Enclosing the natural occupation numbers of 3-fluoroaniline

3-Fluoroaniline, C₆H₆FN, is the planar ring C(NH₂)–CH–C(F)–CH–CH–CH, numbered 1 to 6 in that order, with N7 on C1 and F8 on C3. The ring atoms lie on a circle in the yz plane, with z pointing from its centre to C1 and numbers increasing from +z towards +y, and outside bonds are radial (120° angles within substituents). It has C1–C2 = 1.41, C2–C3 = 1.39, C3–C4 = 1.39, C4–C5 = 1.40, C5–C6 = 1.39, C6–C1 = 1.41, C1–N7 = 1.38, C3–F8 = 1.34, N–H = 1.01 and C–H = 1.09 Å. Ĥ is the Coulomb Hamiltonian of 10 π electrons (48 more are frozen) in 8 orbitals: π₁² π₂² π₃² π₄² π₅² of Hartree–Fock (RHF) in cc-pVDZ, and the 3 virtual π combinations closest to the STO-3G space. Its rounded integrals define a finite-basis problem, not the continuum one. Energies are in mEh, with totals counted from E(RHF) = −384.611 Eh. The Fock levels are π₁ −686 (85% on F8), π₂ −536 (31% on N7), π₃ −445 (39% on N7), π₄ −339 (32% on C2), π₅ −291 (30% on C4), π₆ 236 (30% on C5), π₇ 252 (36% on C1) and π₈ 466 (19% on C1). Percentages are uncertified weights of orbitals on atoms and, below, of vectors in excitations i → a of the RHF determinant (only the largest are listed).

ψ is the lowest of 1176 ¹A′ states (in Cs), and n₁ ≥ … ≥ n₈ are the eigenvalues of its spin-summed one-electron density matrix. Given sharp floors L under its energy and β under the next level, bound them from the energies E and occupations of trial states φ: configuration interaction truncated by excitation rank. Bounds are rounded outwards. Widths are taken from the printed bounds; other table entries, intermediate steps and diagnostics use unrounded values.

As an exception, sums of occupations come from their rounded bounds. The margin (±) from Weyl's inequality is rounded up.

The second ¹A′ level (49% π₅ → π₆), rounded down, is β = 175. A verified Cholesky factorization of Ĥ − β plus a rank-one term proves that only ψ lies below it (this step needs the whole matrix, and is not timed below). A converged Temple bound gives L ≈ −63.479. By Eckart, the angle between φ and ψ has sin²θ ≤ (E − L)/(β − L). Half of any orbital's occupation is a probability, sin²α, and no measurement separates two states by more than their angle, so α moves by at most θ. By min–max this holds for each n_k.

CISD lies 3.7643 above L, so θ ≤ arcsin √(3.7643/238.479) ≈ 0.1260. Its n₆ = 0.0629 has α = 0.1783, so ψ's lies between 2 sin²(0.1783 − θ) and 2 sin²(0.1783 + θ), in [0.005, 0.180]. Its n₅ = 1.9403 has α = 1.3972, so ψ's lies between 2 sin²(1.3972 − θ) and 2 sin²(1.3972 + θ), in [1.825, 1.996]. Weyl's inequality with the trace distance gives only n₆ = 0.0629 ± 0.252, which does not even prove it positive. The last column divides by the uncertified true n₆ = 0.0750.
φ | dimension | ms to find φ | E − L | θ ≤ | true θ (uncertified) | n₅ of φ | of ψ | n₆ of φ | of ψ | width/n₆
RHF | 1 | <0.1 | 63.5 | 0.543 | 0.30 | 2 | [1.467, 2] | 0 | [0, 0.533] | 7.1
CISD | 136 | 2 | 3.76 | 0.126 | 0.057 | 1.9403 | [1.825, 1.996] | 0.0629 | [0.005, 0.180] | 2.3
CISDT | 466 | 18 | 2.70 | 0.107 | 0.045 | 1.9370 | [1.841, 1.990] | 0.0664 | [0.011, 0.164] | 2.0
CISDTQ | 901 | 97 | 0.0311 | 0.0115 | 0.0036 | 1.9287 | [1.919, 1.937] | 0.0749 | [0.066, 0.084] | 0.24
CISDTQ5 | 1126 | 180 | 0.0241 | 0.0101 | 0.0031 | 1.9286 | [1.921, 1.936] | 0.0749 | [0.067, 0.083] | 0.21

With CISDTQ5's θ ≤ 0.0101:
occupation | φ's natural orbital | in φ | α | in ψ
n₁ | 95% π₁ | 1.9996 | 1.5570 | [1.9988, 2]
n₂ | 47% π₂ | 1.9978 | 1.5374 | [1.9962, 1.9990]
n₃ | 49% π₂ | 1.9686 | 1.4451 | [1.963, 1.974]
n₄ | 83% π₅ | 1.9312 | 1.3842 | [1.923, 1.939]
n₅ | 96% π₄ | 1.9286 | 1.3808 | [1.921, 1.936]
n₆ | 100% π₆ | 0.0749 | 0.1947 | [0.067, 0.083]
n₇ | 100% π₇ | 0.0691 | 0.1870 | [0.061, 0.077]
n₈ | 100% π₈ | 0.0302 | 0.1232 | [0.0255, 0.0354]

The weak occupations, from n₆ on, add up to [0.153, 0.196], while 10 less the others gives [0.152, 0.198]. Between 0.02 and 1.98, a common rule for choosing active orbitals, lie n₃ to n₈, and provably no others. Lowering L by 0.1 would widen n₆ to [0.058, 0.094], by 1 to [0.033, 0.133] and by 10 to [0, 0.299].